Density-matrix conditions for a C₉H₉ cation with one triangle in the Hubbard model

The neutral parent is C₉H₉, with the SMILES [CH2]C=C(C=C)C1=CC1=C. Its nine carbons, numbered in that order, have one π orbital each, and the nine bonds are 1–2–3–4–5, 6–7–8–9, 3–6 and 6–8. The Hamiltonian is H = −t Σ hᵢⱼ + U Σ nᵢ↑nᵢ↓, where hᵢⱼ = Σσ (c†ᵢσ cⱼσ + h.c.) hops along a bond. Here t = 1 and U = 2, so energies are in units of t.

We bound E₀, the lowest energy of this finite lattice model with eight π electrons and any spin, by minimizing ⟨H⟩ under conditions that every two-electron density matrix obeys. The dual solutions are verified in interval arithmetic.

Bounds are rounded outwards (lower ones down, upper ones up). Gaps, gains and their percentages come from the printed numbers.

The Hückel levels are −2.405, −1.663, −1, −0.423, 0, 1 (twice), 1.445 and 2.046, so eight free electrons close a shell below a gap of 0.423. The best determinant found, which breaks spin symmetry with |n↑ − n↓| up to 0.73, gives E₀ ≤ −7.5410 and a Lanczos vector of spin 0 over 15,876 determinants gives E₀ ≤ −8.0867, a correlation energy of 0.5457.

Averaged over spin rotations and the symmetry (1↔5, 2↔4), the one- and two-electron density matrices have 990 distinct entries, which fix ⟨H⟩ and are tied by ⟨Σnᵢ⟩ = 8 and ⟨c†c(Σnᵢ − 8)⟩ = 0. Condition D asks for ⟨A†A⟩ ≥ 0 for every combination A of products cc, which gives blocks of 45 singlet and 36 triplet pairs. Alone, it lets all 28 electron pairs take the ground state of two electrons with the one-body terms divided by 7. That energy is at least −0.6007 for a singlet and −0.5811 for a triplet, so E₀ ≥ 28×(−0.6007) = −16.8196. This puts 6.57 electrons in one orbital.

Q does the same for c†c†, and G for c†c less a constant, with 81 charge and 81 spin operators. T1 and T2 ask for ⟨A†A + AA†⟩ ≥ 0 with A made of ccc or of c†cc, in which three-electron terms cancel. Here their terms lie on at most two atoms or on one of the 10 connected triples. Symmetry splits the blocks further.

conditions | largest block | seconds | E₀ ≥ | gap/correlation energy
DQ | 31 | 1.2 | −9.143 | 194%
DG | 53 | 2.8 | −8.264 | 32%
DQG | 53 | 3.1 | −8.2230 | 25%
DQG + T1 | 61 | 4.1 | −8.1862 | 18%
DQG + T2 terms within a bond | 53 | 3.6 | −8.2230 | 25%
DQG + T2 terms on any two atoms | 145 | 5.7 | −8.1773 | 17%
DQG + T1 + T2 | 190 | 10 | −8.1369 | 9.2%

The optima found violate the missing conditions by these lowest eigenvalues, for A with a unit vector of coefficients over distinct products of spin orbitals.

optimum | Q (singlet, triplet) | G (charge, spin) | T1 (spin ½, 3/2) | T2 (spin ½, 3/2)
D | −2.9, −2.9 | −8.0, −20 | −2.5, −2.2 | −13, −13
DQ | imposed | −0.25, −0.25 | −0.067, −0.032 | −0.30, −0.24
DG | −0.058, −0.0012 | imposed | −0.031, −0.0040 | −0.042, −0.011
DQG | imposed | imposed | −0.0081, −0.0031 | −0.013, −0.0093
DQG + T1 | imposed | imposed | imposed | −0.0084, −0.0087

A most violated T2 operator at the DQG optimum has 18%, 79% and 3% of its weight on one, two and three atoms. Of the 0.0861 that T1 and T2 gain together, T1 alone brings 43% and T2 within bonds 0%. Taking one block out of DQG lowers its unrounded bound by 0.171 for G's spin block, 0.064 for D's singlets, 0.041 for Q's singlets, 0.041 for G's charge block and 0.006 for D's triplets, and by under 0.001 for Q's triplets. Some of the uncertified optimal moments compare with the symmetry-averaged trial state's as follows.

moment | DQ | DQG | all five | trial state
⟨n₁⟩ | 0.907 | 0.926 | 0.930 | 0.932
⟨n₂⟩ | 0.939 | 0.954 | 0.958 | 0.962
⟨n₃⟩ | 0.889 | 0.916 | 0.913 | 0.909
⟨n₆⟩ | 0.844 | 0.818 | 0.818 | 0.819
⟨n₇⟩ | 0.739 | 0.701 | 0.689 | 0.674
⟨n₁↑n₁↓⟩ | 0.052 | 0.098 | 0.107 | 0.112
⟨n₂↑n₂↓⟩ | 0.076 | 0.143 | 0.151 | 0.155
⟨n₃↑n₃↓⟩ | 0.052 | 0.126 | 0.141 | 0.148
⟨n₆↑n₆↓⟩ | 0.043 | 0.103 | 0.115 | 0.123
⟨n₇↑n₇↓⟩ | 0.015 | 0.062 | 0.067 | 0.070
⟨h₁₂⟩ | 1.562 | 1.500 | 1.521 | 1.543
⟨h₂₃⟩ | 0.906 | 0.959 | 0.951 | 0.936
⟨h₃₆⟩ | 0.936 | 0.937 | 0.971 | 0.975
⟨h₆₇⟩ | 1.276 | 1.238 | 1.251 | 1.270
⟨h₆₈⟩ | 0.657 | 0.799 | 0.793 | 0.779
⟨S₁·S₂⟩ | −0.711 | −0.393 | −0.386 | −0.392
⟨S₂·S₃⟩ | −0.255 | −0.159 | −0.144 | −0.130
⟨S₃·S₆⟩ | −0.264 | −0.126 | −0.131 | −0.123
⟨S₆·S₇⟩ | −0.494 | −0.220 | −0.209 | −0.208
natural occupation 3 | 1.926 | 1.891 | 1.896 | 1.900
natural occupation 4 | 1.783 | 1.625 | 1.685 | 1.735
natural occupation 5 | 0.157 | 0.334 | 0.291 | 0.257
natural occupation 6 | 0.070 | 0.099 | 0.094 | 0.089

As U varies, the first three rungs give these lower bounds.

U | best determinant | trial spin | E₀ ≤ | DQ | DG | DQG | last gap/correlation energy
−4 | −20.036 | 0 | −21.131 | −112.911 | −21.503 | −21.438 | 28%
1 | −9.172 | 0 | −9.356 | −9.783 | −9.400 | −9.388 | 17%
2 | −7.5410 | 0 | −8.0867 | −9.143 | −8.264 | −8.2230 | 25%
4 | −5.312 | 0 | −6.376 | −8.462 | −6.927 | −6.830 | 43%
8 | −3.410 | 0 | −4.750 | −7.881 | −5.893 | −5.665 | 68%
16 | −2.502 | 0 | −3.651 | −7.482 | −5.359 | −4.961 | 114%